Diffusion coefficient of a lattice gas whose particles have two internal states

Each site of an infinite chain is empty (0) or holds one particle, in state X or Y. Strings of adjacent sites change at these rates:
X0 ⇌ 0X: 2 both ways
XY ⇌ YX: 1 both ways
X0 ⇌ 0Y: 1/4 both ways
0X ⇌ Y0: 1/4 both ways
In equilibrium the sites are independent, and 0, X, Y have probabilities 1/3, 1/3, 1/3. Particles are conserved, so there is no gap: if nothing else is conserved, hydrodynamics predicts that a wave of small wave number k relaxes at the rate Dk². Bound the Green–Kubo coefficient D.

Bounds are rounded outwards (lower ones down, upper ones up). Percentages come from the printed bounds, and the one after “at least” is rounded down.

The density is 2/3, and the particle number's variance per site is χ = 2/9. By the Varadhan–Spohn formula, Dχ is the infimum of ΣPc(d + δG)². The sum is over the forward moves, of probability P, rate c and particle displacement d, and δG is the change in any weighted count G of local patterns. G = 0 gives Dχ ≤ (1/9)(2) + (1/9)(1/4) + (1/9)(1/4) = 5/18, so D ≤ 5/4.

Upper bounds. Let N count a pattern, with * for any site. Scaling one count optimally removes b²/A, where b = ΣPc·d·δG and A = ΣPc·δG². For G = N(XY) − N(YX), the flux Pc splits by (d, δG), apart from (0, 0), as (−1, −1): 1/162, (−1, 0): 5/324, (−1, 1): 1/162, (0, −2): 1/81, (0, −1): 4/81, (1, −1): 1/162, (1, 0): 37/324, (1, 1): 17/162, (1, 2): 2/81. The distinct gains from a pattern of up to 3 sites that contains no 0, alone or less its mirror image:
G | b | A | D ≤
N(XY) | 2/27 | 4/27 | 1.084
N(XXY) | 2/81 | 5/81 | 1.206
N(XY) − N(YX) | 4/27 | 26/81 | 0.9424
N(XXY) − N(YXX) | 4/81 | 68/729 | 1.133
Together, N(XY) − N(YX) and N(X*Y) − N(Y*X) have A = [[26,−13], [−13,28]]/81 and b = (4/27, 0). The weights −A⁻¹b = (−336/559, −12/43) remove b·A⁻¹b, and give D ≤ 0.8493.

Lower bounds. Take other reversible rates a, of either sign, on the same moves, such that forward minus backward rates in a window equal h(window less its last site) − h(window less its first). Then ΣPa·δG = 0 for every G, and Cauchy–Schwarz gives Dχ ≥ (ΣPad)²/Σ(Pa²/c).
With each rule padded to 2 sites, take a = 8 for X0→0X, 8 for XY→YX, 3 for X0→0Y, −3 for 0X→Y0. Then h = 11[X] + 3[Y], where brackets test a pattern. So Dχ ≥ (14/9)²/(56/3), and D ≥ 7/12.
With each rule padded to 4 sites, take a = 21 for 0X00→00X0, 16 for 0X0X→00XX, 15 for 0X0Y→00XY, 16 for XX00→X0X0, 11 for XX0X→X0XX, 10 for XX0Y→X0XY, 15 for YX00→Y0X0, 10 for YX0X→Y0XX, 9 for YX0Y→Y0XY, 9 for 0XY0→0YX0, 10 for 0XYX→0YXX, 9 for 0XYY→0YXY, 10 for XXY0→XYX0, 11 for XXYX→XYXX, 10 for XXYY→XYXY, 9 for YXY0→YYX0, 10 for YXYX→YYXX, 9 for YXYY→YYXY, 4 for 0X00→00Y0, 7 for 0X0X→00YX, 7 for 0X0Y→00YY, 1 for XX00→X0Y0, 4 for XX0X→X0YX, 4 for XX0Y→X0YY, 1 for YX00→Y0Y0, 4 for YX0X→Y0YX, 4 for YX0Y→Y0YY, −4 for 00X0→0Y00, −1 for 00XX→0Y0X, −1 for 00XY→0Y0Y, −7 for X0X0→XY00, −4 for X0XX→XY0X, −4 for X0XY→XY0Y, −7 for Y0X0→YY00, −4 for Y0XX→YY0X, −4 for Y0XY→YY0Y. Then h = 25[*X*] − 8[*XX] − 9[*XY] + 4[*Y*] + 3[*YX] + 3[*YY] + 2[X*X] + 3[X*Y] − 8[XX*] + 6[XXX] + 6[XXY] + 3[XY*] − 6[XYX] − 6[XYY] + 3[Y*X] + 3[Y*Y] − 9[YX*] + 6[YXX] + 6[YXY] + 3[YY*] − 6[YYX] − 6[YYY]. So Dχ ≥ (65/27)²/(2125/54), and D ≥ 169/255.

Optimizing over all patterns, or all such rates, within a window:
sites | independent choices of a | D ≥ | D ≤ | seconds
2 | 2 | 0.5833 | 0.9424 | <0.01
3 | 2 | 0.5833 | 0.8413 | 0.01
4 | 8 | 0.6636 | 0.7989 | 0.08
5 | 16 | 0.6718 | 0.7798 | 0.7
6 | 54 | 0.7068 | – | 0.4

So 0.7068 ≤ D ≤ 0.7798, a width of 9.4% of the upper bound. The uncorrelated estimate G = 0 is too high by at least 60%. With the same rates at other densities (a on 5 sites, G on 4):
density | bound from G = 0 | D ≥ | D ≤
2/11 | 1.250 | 1.119 | 1.143
2/5 | 1.250 | 0.9380 | 0.9997
6/7 | 1.250 | 0.4451 | 0.6338
18/19 | 1.250 | 0.3247 | 0.5479